Anderson's cluster bound for the Ising model in a tilted field on the infinite face-centred cubic lattice

Each site is bonded to its twelve nearest neighbours. With Pauli matrices, H = Σ J ZᵢZⱼ − Σ h Xᵢ − Σ b Zᵢ. Enclose the ground-state energy per site, e₀, for
  (a) J = −1; h = 6; b = 2
  (b) J = −1; h = 6; b = 1

Bounds are rounded outwards (lower ones down, upper ones up). Percentages come from the rounded numbers as printed.

(a) The lattice contains an octahedron, with bonds 1–2, 1–3, 1–4, 1–5, 2–3, 2–5, 2–6, 3–4, 3–6, 4–5, 4–6, 5–6. Let K be the same model on this cluster, with J = −3; h = 6; b = 2. Its couplings total ΣJ = −36, Σh = 36, Σb = 12, which is what H has for 6 sites, counting half of each bond at a site. The lattice's symmetries reach every site and every bond, so all copies of K add up to a multiple of H. Hence e₀ is at least K's lowest level divided by that number of sites.

No off-diagonal element is positive, so by Perron–Frobenius some ground state is nonnegative and has every symmetry. Up to the site permutations (1 2 3 6 4 5), (1 6) and (1 2 6 4), the amplitudes (with their weights) are ψ₁ on ↑↑↑↑↑↑ (1), ψ₂ on ↓↑↑↑↑↑ (6), ψ₃ on ↓↓↑↑↑↑ (12), ψ₄ on ↓↑↑↑↑↓ (3), ψ₅ on ↓↓↓↑↑↑ (8), ψ₆ on ↓↓↑↓↑↑ (12), ψ₇ on ↓↓↓↓↑↑ (12), ψ₈ on ↓↓↑↓↑↓ (3), ψ₉ on ↓↓↓↓↓↑ (6), ψ₁₀ on ↓↓↓↓↓↓ (1). The weight w counts the configurations that share an amplitude. K is symmetric for the squared norm Σ wψ², and ⟨K⟩ = Σ wψ(Kψ)/Σ wψ². On the amplitudes, K acts as
  (Kψ)₁ = −48ψ₁ − 36ψ₂
  (Kψ)₂ = −6ψ₁ − 20ψ₂ − 24ψ₃ − 6ψ₄
  (Kψ)₃ = −12ψ₂ − 4ψ₃ − 12ψ₅ − 12ψ₆
  (Kψ)₄ = −12ψ₂ + 8ψ₄ − 24ψ₆
  (Kψ)₅ = −18ψ₃ − 18ψ₇
  (Kψ)₆ = −12ψ₃ − 6ψ₄ + 12ψ₆ − 12ψ₇ − 6ψ₈
  (Kψ)₇ = −12ψ₅ − 12ψ₆ + 4ψ₇ − 12ψ₉
  (Kψ)₈ = −24ψ₆ + 16ψ₈ − 12ψ₉
  (Kψ)₉ = −24ψ₇ − 6ψ₈ − 4ψ₉ − 6ψ₁₀
  (Kψ)₁₀ = −36ψ₉ − 24ψ₁₀
For any positive ψ, the lowest level is a weighted average of the entry-by-entry ratios Kψ/ψ, as the overlap of ψ with that nonnegative ground state shows. So the least ratio is a lower bound (Barta). ψ = (72, 16, 5, 4, 2, 2, 1, 1, 1, 2) gives Kψ = (−4032, −896, −260, −208, −108, −78, −56, −44, −46, −84), so e₀ ≥ (−56)/6 = −28/3 ≥ −9.3334.

For an upper bound, give every site the unnormalized amplitudes (9, 2) on ↑, ↓, with ⟨Z⟩ = 77/85 and ⟨X⟩ = 36/85. With 6 bonds per site, e₀ ≤ −6·(77/85)·(77/85) − 6·(36/85) − 2·(77/85) ≤ −9.2766.

Hence −9.3334 ≤ e₀ ≤ −9.2766, a gap of 0.61% of the trial energy's depth below the spectrum's mean (at 0).

(b) The lattice contains an octahedron, with bonds 1–2, 1–3, 1–4, 1–5, 2–3, 2–5, 2–6, 3–4, 3–6, 4–5, 4–6, 5–6. Let K be the same model on this cluster, with J = −3; h = 6; b = 1. Its couplings total ΣJ = −36, Σh = 36, Σb = 6, which is what H has for 6 sites.

Now
  (Kψ)₁ = −42ψ₁ − 36ψ₂
  (Kψ)₂ = −6ψ₁ − 16ψ₂ − 24ψ₃ − 6ψ₄
  (Kψ)₃ = −12ψ₂ − 2ψ₃ − 12ψ₅ − 12ψ₆
  (Kψ)₄ = −12ψ₂ + 10ψ₄ − 24ψ₆
  (Kψ)₅ = −18ψ₃ − 18ψ₇
  (Kψ)₆ = −12ψ₃ − 6ψ₄ + 12ψ₆ − 12ψ₇ − 6ψ₈
  (Kψ)₇ = −12ψ₅ − 12ψ₆ + 2ψ₇ − 12ψ₉
  (Kψ)₈ = −24ψ₆ + 14ψ₈ − 12ψ₉
  (Kψ)₉ = −24ψ₇ − 6ψ₈ − 8ψ₉ − 6ψ₁₀
  (Kψ)₁₀ = −36ψ₉ − 30ψ₁₀
ψ = (75, 18, 6, 5, 3, 3, 2, 2, 2, 4) gives Kψ = (−3798, −912, −300, −238, −144, −102, −92, −68, −100, −192), so e₀ ≥ (−152/3)/6 = −76/9 ≥ −8.4445.

For an upper bound, give every site the unnormalized amplitudes (4, 1) on ↑, ↓, with ⟨Z⟩ = 15/17 and ⟨X⟩ = 8/17. With 6 bonds per site, e₀ ≤ −6·(15/17)·(15/17) − 6·(8/17) − 15/17 = −2421/289 ≤ −8.3771.

Hence −8.4445 ≤ e₀ ≤ −8.3771, a gap of 0.80% of the trial energy's depth below the spectrum's mean (at 0).